The order of the low levels of H₈⁶⁺ (regular octagon, R = 2 bohr)

Two electrons move in the continuum around fixed nuclei: H(1), H(2), H(3), H(4), H(5), H(6), H(7) and H(8) go round a regular octagon of side R, where R = 2. In atomic units Ĥ = h₁ + h₂ + 1/r₁₂, with h = −∇²/2 − 1/r_H(1) − 1/r_H(2) − 1/r_H(3) − 1/r_H(4) − 1/r_H(5) − 1/r_H(6) − 1/r_H(7) − 1/r_H(8). Energies omit the nuclear repulsion, 8·1/2 + 8·1/3.696 + 8·1/4.828 + 4·1/5.226 ≈ 8.587. The point group is D8h, with H(1) at (2.61, 0, 0) and the others placed by symmetry. Levels are numbered 1¹A₁g, 2¹A₁g, … in each sector. How much of their order can be proved?

Bounds are rounded outwards (lower ones down, upper ones up). Gaps come from the printed numbers.

The states of h below −1.29 are counted by the eigenvalues above 1 of its Birman–Schwinger kernel. Expanding that in 2280 Sturmians, with a bound on the rest, shows that eigenvalue number 26 is at most 0.992, so there are only 25: 4×a₁g + 3×e₁u + 2×e₂g + e₃u + 3×a₂u + e₁g + b₁g + e₂u + b₂g. Gaussian orbitals |i⟩ approximate those, and e₁g + e₁u + b₁g more allow for correlation. Bounds on their residuals prove h ≥ Σ eᵢ|i⟩⟨i| − 1.29(1 − P), where P projects on all 30. These are the main ones used below, with their radius about the centre of charge and their e:

orbital | √⟨r²⟩ | e
1a₁g | 2.38 | −2.9476
1e₁u | 2.60 | −2.7799
1e₂g | 2.79 | −2.4806
2a₁g | 2.45 | −2.1493
1e₃u | 3.0 | −2.0973
1a₂u | 2.6 | −2.0893

Without repulsion a configuration has its bare energy, the sum of its e. A state with an electron outside P is only known to lie above −2.9476 − 1.29 = −4.2376, a ceiling on every bound from these orbitals. Bazley's projection restores part of the repulsion: by Cauchy–Schwarz, 1/r₁₂ is at least the operator that is (Q r₁₂ Q)⁻¹ on a set Q of configurations and 0 elsewhere, so that replacement lowers every level. Here Q holds all 900 products, and the true Ĥ in the same space gives upper bounds (45 s). Each gap is relative to the level's distance below the one-electron ion at −2.947.

level | leading configuration (uncertified) | its bare energy | lower | upper | gap
1¹A₁g | (1a₁g)² 86% | −2.9476 − 2.9476 = −5.8952 | −5.561 | −5.555 | 0.23%
1³E₁u | 1a₁g 1e₁u 98% | −2.9476 − 2.7799 = −5.7275 | −5.466 | −5.462 | 0.16%
1¹E₁u | 1a₁g 1e₁u 84% | −2.9476 − 2.7799 = −5.7275 | −5.304 | −5.291 | 0.55%
1¹E₂g | (1e₁u)² 73% | −2.7799 − 2.7799 = −5.5598 | −5.283 | −5.279 | 0.17%
1³A₂g | (1e₁u)² 97% | −2.7799 − 2.7799 = −5.5598 | −5.259 | −5.253 | 0.26%
2¹A₁g | (1e₁u)² 77% | −2.7799 − 2.7799 = −5.5598 | −5.131 | −5.107 | 1.1%
1³E₂g | 1a₁g 1e₂g 97% | −2.9476 − 2.4806 = −5.4282 | −5.128 | −5.120 | 0.37%
1³E₃u | 1e₁u 1e₂g 96% | −2.7799 − 2.4806 = −5.2605 | −5.028 | −5.024 | 0.19%
2¹E₂g | 1a₁g 1e₂g 63% | −2.9476 − 2.4806 = −5.4282 | −4.984 | −4.955 | 1.4%
2³E₁u | 1e₁u 1e₂g 96% | −2.7799 − 2.4806 = −5.2605 | −4.944 | −4.934 | 0.50%
1¹E₃u | 1e₁u 1e₂g 63% | −2.7799 − 2.4806 = −5.2605 | −4.902 | −4.892 | 0.51%
2¹E₁u | 1e₁u 1e₂g 75% | −2.7799 − 2.4806 = −5.2605 | −4.861 | −4.826 | 1.9%
1³A₁g | 1a₁g 2a₁g 97% | −2.9476 − 2.1493 = −5.0969 | −4.772 | −4.761 | 0.61%
1³A₂u | 1a₁g 1a₂u 95% | −2.9476 − 2.0893 = −5.0369 | −4.736 | −4.728 | 0.45%
2³E₃u | 1a₁g 1e₃u 93% | −2.9476 − 2.0973 = −5.0449 | −4.735 | −4.717 | 1.0%
1¹B₁g | (1e₂g)² 66% | −2.4806 − 2.4806 = −4.9612 | −4.720 | −4.714 | 0.34%
1¹B₂g | (1e₂g)² 66% | −2.4806 − 2.4806 = −4.9612 | −4.720 | −4.714 | 0.34%
3¹A₁g | 1a₁g 2a₁g 83% | −2.9476 − 2.1493 = −5.0969 | −4.720 | −4.703 | 0.97%
1¹A₂u | 1a₁g 1a₂u 91% | −2.9476 − 2.0893 = −5.0369 | −4.700 | −4.690 | 0.57%

The same calculation puts every other level at −4.640 or above, so exactly 6·1 + 5·2 + 3·3 + 5·6 = 55 states lie lower, counting each level's spin and spatial degeneracy. The proved order is 1¹A₁g < 1³E₁u < 1¹E₁u < 1¹E₂g < 1³A₂g < {2¹A₁g, 1³E₂g} < 1³E₃u < 2¹E₂g < 2³E₁u < 1¹E₃u < 2¹E₁u < 1³A₁g < {1³A₂u, 2³E₃u, 1¹B₁g, 1¹B₂g, 3¹A₁g} < 1¹A₂u, with chains of overlapping enclosures in braces. Within braces, 1³A₂u lies below 1¹B₁g, 1¹B₂g and 3¹A₁g. Repulsion puts 1³E₃u below 2¹E₂g, although 1e₁u 1e₂g starts 0.1677 above 1a₁g 1e₂g.

Separate Temple–Lehmann bounds with correlated Gaussians narrow 1¹A₁g to [−5.556080, −5.556009], 1³E₁u to [−5.4629957, −5.4629237], 1¹E₁u to [−5.293730, −5.293553] and 2¹A₁g to [−5.11289, −5.11266]. That sharpens the order to 1¹A₁g < 1³E₁u < 1¹E₁u < 1¹E₂g < 1³A₂g < 1³E₂g < 2¹A₁g < 1³E₃u < 2¹E₂g < 2³E₁u < 1¹E₃u < 2¹E₁u < 1³A₁g < {1³A₂u, 2³E₃u, 1¹B₁g, 1¹B₂g, 3¹A₁g} < 1¹A₂u. Within braces, 1³A₂u lies below 1¹B₁g, 1¹B₂g and 3¹A₁g.

Where one configuration makes up at least half of both a triplet and a singlet of the same symmetry, the best of these enclosures test Hund's rule. The means are those of the pure configuration in each spin:

configuration | levels | ⟨r₁₂⟩ | ⟨1/r₁₂⟩ | singlet − triplet | lower level
1a₁g 1e₁u | 1³E₁u, 1¹E₁u | 4.02, 2.48 | 0.275, 0.536 | [0.1691937, 0.1694427] | triplet
1a₁g 1e₂g | 1³E₂g, 2¹E₂g | 3.50, 3.27 | 0.323, 0.456 | [0.136, 0.173] | triplet
1e₁u 1e₂g | 1³E₃u, 1¹E₃u | 4.41, 2.61 | 0.248, 0.526 | [0.122, 0.136] | triplet
1e₁u 1e₂g | 2³E₁u, 2¹E₁u | 3.56, 3.46 | 0.336, 0.437 | [0.073, 0.118] | triplet
1a₁g 2a₁g | 1³A₁g, 3¹A₁g | 3.24, 3.03 | 0.353, 0.461 | [0.041, 0.069] | triplet
1a₁g 1a₂u | 1³A₂u, 1¹A₂u | 3.48, 3.14 | 0.330, 0.400 | [0.028, 0.046] | triplet